A donor with 7 nuclei, in a field

An electron spin 1/2 has H = 20 Sᶻ + Σ A S·I (model values, MHz) with 1 × ²⁰⁹Bi (I = 9/2, A = 8) and 6 × ²⁹Si (I = 1/2, A = 2). Bound the lowest energy E at M = Sᶻ + Σ Iᶻ = −3, 0 and 6.

Bounds are rounded outwards (lower ones down, upper ones up), and the pieces' minima and the coefficients in Hψ/ψ are rounded down. Gains and percentages come from the printed bounds.

A star of bonds has no sign problem, so by Perron–Frobenius each group's total spin K is maximal in the lowest state, K = (9/2, 3). Give each a piece A S·K + βSᶻ − μm, with m = Sᶻ + Kᶻ. These sum to H − μM if Σβ = 20 + μ, and then E ≥ μM + the sum of their minima. Their lower Breit–Rabi levels are −A/4 − μm − ½√(A²(K+½)² + 2Aβm + β²), or AK/2 ± β/2 − μm in the stretched states m = ±(K+½). With μ = 0, β = (15, 5) gives E ≥ −28.387 − 6.068 = −34.455 at every M.

Barta's bound is E ≥ min Hψ/ψ for any ψ > 0, with the off-diagonal elements made negative. View a group as 2K qubits with n up, and take ψ = Π zⁿ. To the diagonal energy, flip-flops add −Σ|A|z(2K − n)/2 with the electron up, and −Σ|A|n/(2z) with it down.

M = −3. The basis state Sᶻ = −1/2, Kᶻ = (1/2, −3) gives E ≤ −(20 + 8×1/2 − 2×3)/2 = −9. With μ = −1.3 the minima are:
  A = 8, β = 13, at m = −1: −2 − 1.3 − ½√(40² − 208 + 13²) ≥ −23.055
  A = 2, β = 5.7, at m = −5/2: −0.5 − 3.25 − ½√(7² − 57 + 5.7²) ≥ −6.225
So E ≥ −23.055 − 6.225 + 3.9 = −25.38. With z = (0.77, 0.122), Hψ/ψ is at least:
  electron up, Σn = 4: −39.452 + 7.08n₁ + 1.122n₂, least at (0, 4): −34.964
  electron down, Σn = 5: 11 − 9.195n₁ − 9.197n₂, least at (0, 5): −34.985
So E ≥ −34.985 by Barta. Diagonalizing 11 states certifies [−24.0880, −24.0879], with ⟨Kᶻ⟩ ≈ (−0.40, −2.47).

M = 0. The basis state Sᶻ = −1/2, Kᶻ = (7/2, −3) gives E ≤ −(20 + 8×7/2 − 2×3)/2 = −21. With μ = −1.1 the minima are:
  A = 8, β = 11.9, at m = 1: −2 + 1.1 − ½√(40² + 190.4 + 11.9²) ≥ −22.878
  A = 2, β = 7, at m = −5/2: −0.5 − 2.75 − ½√(7² − 70 + 7²) ≥ −5.896
So E ≥ −22.878 − 5.896 = −28.774. With z = (1.36, 1), Hψ/ψ is at least:
  electron up, Σn = 7: −65.96 + 9.44n₁ + 2n₂, least at (1, 6): −44.52
  electron down, Σn = 8: 11 − 6.942n₁ − 2n₂, least at (8, 0): −44.536
So E ≥ −44.536 by Barta. Diagonalizing 14 states certifies [−27.8420, −27.8419], with ⟨Kᶻ⟩ ≈ (2.19, −1.89).

M = 6. The basis state Sᶻ = −1/2, Kᶻ = (9/2, 2) gives E ≤ −(20 + 8×9/2 + 2×2)/2 = −30. With μ = −0.6 the minima are:
  A = 8, β = 11.4, at m = 4: −2 + 2.4 − ½√(40² + 729.6 + 11.4²) ≥ −24.397
  A = 2, β = 8, at m = 5/2: −0.5 + 1.5 − ½√(7² + 80 + 8²) ≥ −5.947
So E ≥ −24.397 − 5.947 − 3.6 = −33.944. With z = (7.26, 32.1), Hψ/ψ is at least:
  electron up, Σn = 13: −464.96 + 33.04n₁ + 33.1n₂, least at (9, 4): −35.2
  electron down, Σn = 14: 11 − 4.551n₁ − 1.032n₂, least at (9, 5): −35.119
So E ≥ −35.2 by Barta. Diagonalizing 5 states certifies [−32.8284, −32.8283], with ⟨Kᶻ⟩ ≈ (4.28, 2.16).

Each bound's distance from the upper end of E's enclosure, relative to that end's gain below the basis state. The last two bounds optimize a log ψ that is quadratic in the n's:
M | gain | pieces | Barta | quadratic, lower | quadratic, upper
−3 | 15.0879 | 8.6% | 72% | −24.0976 (0.064%) | −24.0879 (<0.01%)
0 | 6.8419 | 14% | 244% | −28.15 (4.5%) | −27.8338 (0.12%)
6 | 2.8283 | 39% | 84% | −32.8284 (<0.01%) | −32.8283 (<0.01%)